Beyond T2 with three-electron density matrices: InH₄⁻ with In–H at 3.6 Å, (8e, 8o)

The model geometry is Td, with these bond lengths in Å: each In–H 1.80. From there In–H1, In–H2, In–H3 and In–H4 are set to 3.6 Å, the pieces moving rigidly. H is the Coulomb Hamiltonian of 8 electrons in the 8 natural orbitals of a ¹A₁ CASSCF/def2-SVP (core potential on In) solution, with 9 inner orbitals (4 a₁, 1 a₂, 2 b₁, 2 b₂) kept full. This finite model is defined by its integrals in double precision, and its lower bounds say nothing about the continuum.

Orbitals (C2v labels; main atomic weights):
1 (a₁): In 5s
2 (a₁): σ(In–H); H 1s 77%, In 5p 21%
3 (b₁): σ(In–H1, In–H2); H1/H2 1s 77%, In 5p 21%
4 (b₂): σ(In–H3, In–H4); H3/H4 1s 77%, In 5p 21%
5 (a₁): σ*(In–H); H 1s 95%
6 (a₁): σ*(In–H); In 5p 73%, H 1s 23%
7 (b₁): σ*(In–H1, In–H2); In 5p 73%, H1/H2 1s 23%
8 (b₂): σ*(In–H3, In–H4); In 5p 73%, H3/H4 1s 23%

The determinant Φ with occupations |22220000⟩ lies at −191.0049 hartree. E is H's lowest singlet eigenvalue, in millihartree (mEh) from there, and −E will be called the correlation energy. How much of the gap that the two-electron conditions leave do the four three-electron conditions close, and which of them matter?

Energy bounds are rounded outwards (lower ones down, upper ones up). The gaps and percentages that follow come from the printed numbers, except the last sentence's shares, which are rounded to add up to 100%.

⟨H⟩ is linear in the one- and two-electron density matrices (the moments), so its minimum under conditions that every state obeys is a lower bound, here certified in interval arithmetic. The minimizing moments are called the optimum. With annihilators a, occupations n = a†a and their total N, ⟨B†B⟩ ≥ 0 for any linear combination B of monomials aa (D), a†a† (Q) or a†a (G). For aaa (T1) or a†aa (T2), the three-electron terms cancel in ⟨B†B + BB†⟩ ≥ 0. The moments are spin-invariant, and obey the sum rules ⟨X(N − 8)⟩ = ⟨XS_z⟩ = 0 for X = 1 or a†a.

Full CI (492 ¹A₁ functions) gives a state Ψ with the leading weights |22220000⟩ 0.451, |21211001⟩ 0.067, |21121010⟩ 0.067, |22202000⟩ 0.056, |20222000⟩ 0.056, |22022000⟩ 0.056. With such a weight, Φ may lie well above the Hartree–Fock determinant, which would make relative gaps look smaller. Another singlet lies only about 33 mEh higher, so an optimum may resemble a mixture of states more than Ψ. Ψ proves E ≤ −260.6196 and is numerically exact, so a lower bound's gap to that is its own slack. With two-electron moments alone:
conditions | E ≥ | gap | gap over −E | seconds
DQG | −279.05 | 18.4304 | 7.1% | 0.3
DQG+T1 | −266.79 | 6.1704 | 2.4% | 0.7
DQG+T1+T2 | −261.717 | 1.0974 | 0.42% | 3.3

T1 and T2 each ask only that a sum of two squares be positive. With three-electron moments as further unknowns, each square can be held positive alone: ⟨B†B⟩ ≥ 0 for B of type aaa (D3) and a†a†a† (Q3), which add up to T1, and a†aa (E3) and a†a†a (F3), which add up to T2. The sum rules, now also with X = a†a†aa, tie the 56 electron triples to the 28 pairs. The unknowns grow from 352 to 4,488, and the new conditions are matrices of these sizes, by spatial symmetry.
operators | a₁ | a₂ | b₁ | b₂
D3, Q3, spin 1/2 | 52 | 32 | 42 | 42
D3, Q3, spin 3/2 | 12 | 16 | 14 | 14
E3, F3, spin 1/2 | 160 | 96 | 128 | 128
E3, F3, spin 3/2 | 64 | 48 | 56 | 56

Each line below adds some of them to DQG+T1+T2. An eigenvalue is the least value of a condition's mean square over B with coefficients of norm 1, and the last column has those below −10⁻⁵ of the conditions left out, at the optimum found. That optimum is uncertified. Its three-electron moments do not enter ⟨H⟩ and need not be unique, so one violated inequality can sometimes be mended at no cost, even where the whole condition cannot.
added | E ≥ | gap over −E | share of the DQG+T1+T2 gap closed | seconds | eigenvalues
D3 and Q3 | −261.689 | 0.41% | 2.6% | 78 | E3 −0.020, F3 −0.017
E3 | −261.257 | 0.24% | 42% | 86 | D3 −0.00042, Q3 −0.0029, F3 −0.0068
F3 | −261.386 | 0.29% | 30% | 89 | D3 −0.0067, Q3 −0.00057, E3 −0.0084
E3 and F3 | −260.8029 | 0.070% | 83% | 113 | D3 −0.00028, Q3 −0.00005
all four | −260.7774 | 0.061% | 86% | 117 | –

With D3 and Q3, the optimum violates E3, for example on orbitals 2 [σ(In–H)], 3 [σ(In–H1, In–H2)], 4 [σ(In–H3, In–H4)], 6 [σ*(In–H)], 7 [σ*(In–H1, In–H2)] and 8 [σ*(In–H3, In–H4)]. Take B₁ = a†₇↓a₃↑a₂↑, B₂ = a†₈↓a₄↑a₂↑, B₃ = a†₃↓a₆↑a₃↑ and B₄ = a†₄↓a₆↑a₄↑.
rounded mean of | Ψ | optimum
B₁†B₁ = n₂↑n₃↑(1−n₇↓) = n₂↑n₃↑ − n₂↑n₃↑n₇↓ | 0.6031 | 0.5977
B₂†B₂ = n₂↑n₄↑(1−n₈↓) | 0.6031 | 0.5977
B₃†B₃ = n₃↑(1−n₃↓)n₆↑ | 0.0100 | 0.0067
B₄†B₄ = n₄↑(1−n₄↓)n₆↑ | 0.0100 | 0.0067
B₁†B₂ = −n₂↑a†₃↑a†₈↓a₇↓a₄↑ | 0.0188 | 0.0104
B₁†B₃ = n₃↑a†₂↑a†₃↓a₇↓a₆↑ | 0.0590 | 0.0598
B₁†B₄ = a†₂↑a†₃↑a₇↓a†₄↓a₆↑a₄↑ = −a†₂↑a†₃↑a†₄↓a₇↓a₆↑a₄↑ | −0.0048 | −0.0055
B₂†B₃ = a†₂↑a†₄↑a₈↓a†₃↓a₆↑a₃↑ = a†₂↑a†₃↓a†₄↑a₈↓a₆↑a₃↑ | 0.0048 | 0.0055
B₂†B₄ = n₄↑a†₂↑a†₄↓a₈↓a₆↑ | −0.0590 | −0.0598
B₃†B₄ = n₆↑a†₃↑a†₄↓a₄↑a₃↓ | −0.0007 | 0.0026
For B = B₁ + B₂ − 7B₃ + 7B₄, the last column gives ⟨B†B⟩ = 0.5977 + 0.5977 + 49×0.0067 + 49×0.0067 + 2×0.0104 − 14×0.0598 − 14×0.0055 − 14×0.0055 − 14×0.0598 − 98×0.0026 = −0.2104, against 0.5060 in Ψ. T2 lets this pass, because the optimum's ⟨BB†⟩ is about 6.0, which makes up for it. Imposing this 4×4 block alone gains next to nothing.

The optima can be compared with Ψ. In this selection, n with no arrow counts both spins, and S is an orbital's spin.
rounded mean of | Ψ | all four | DQG+T1+T2 | DQG
n₁ | 1.966 | 1.966 | 1.963 | 1.886
n₂, n₃, n₄ | 1.579 | 1.579 | 1.576 | 1.600
n₅ | 0.717 | 0.717 | 0.719 | 0.697
n₆, n₇, n₈ | 0.193 | 0.194 | 0.197 | 0.205
a†₅↑a†₅↓a₂↓a₂↑ | −0.176 | −0.176 | −0.172 | −0.197
a†₇↑a†₇↓a₃↓a₃↑ | −0.114 | −0.115 | −0.118 | −0.152
a†₃↑a†₃↓a₂↓a₂↑ | 0.070 | 0.070 | 0.069 | 0.081
S₂·S₃ | −0.066 | −0.066 | −0.067 | −0.070
S₅·S₆ | −0.059 | −0.059 | −0.060 | −0.056

So −260.7774 ≤ E ≤ −260.6196. The three-electron conditions divide the gap by about 1.0974/0.1578 = 7.0, for 35 times the run time. What is left is the sum of the certificate's squares in Ψ. In the one found, before rounding, E3 holds 54%, F3 holds 40%, D3 holds 5% and the others 1%.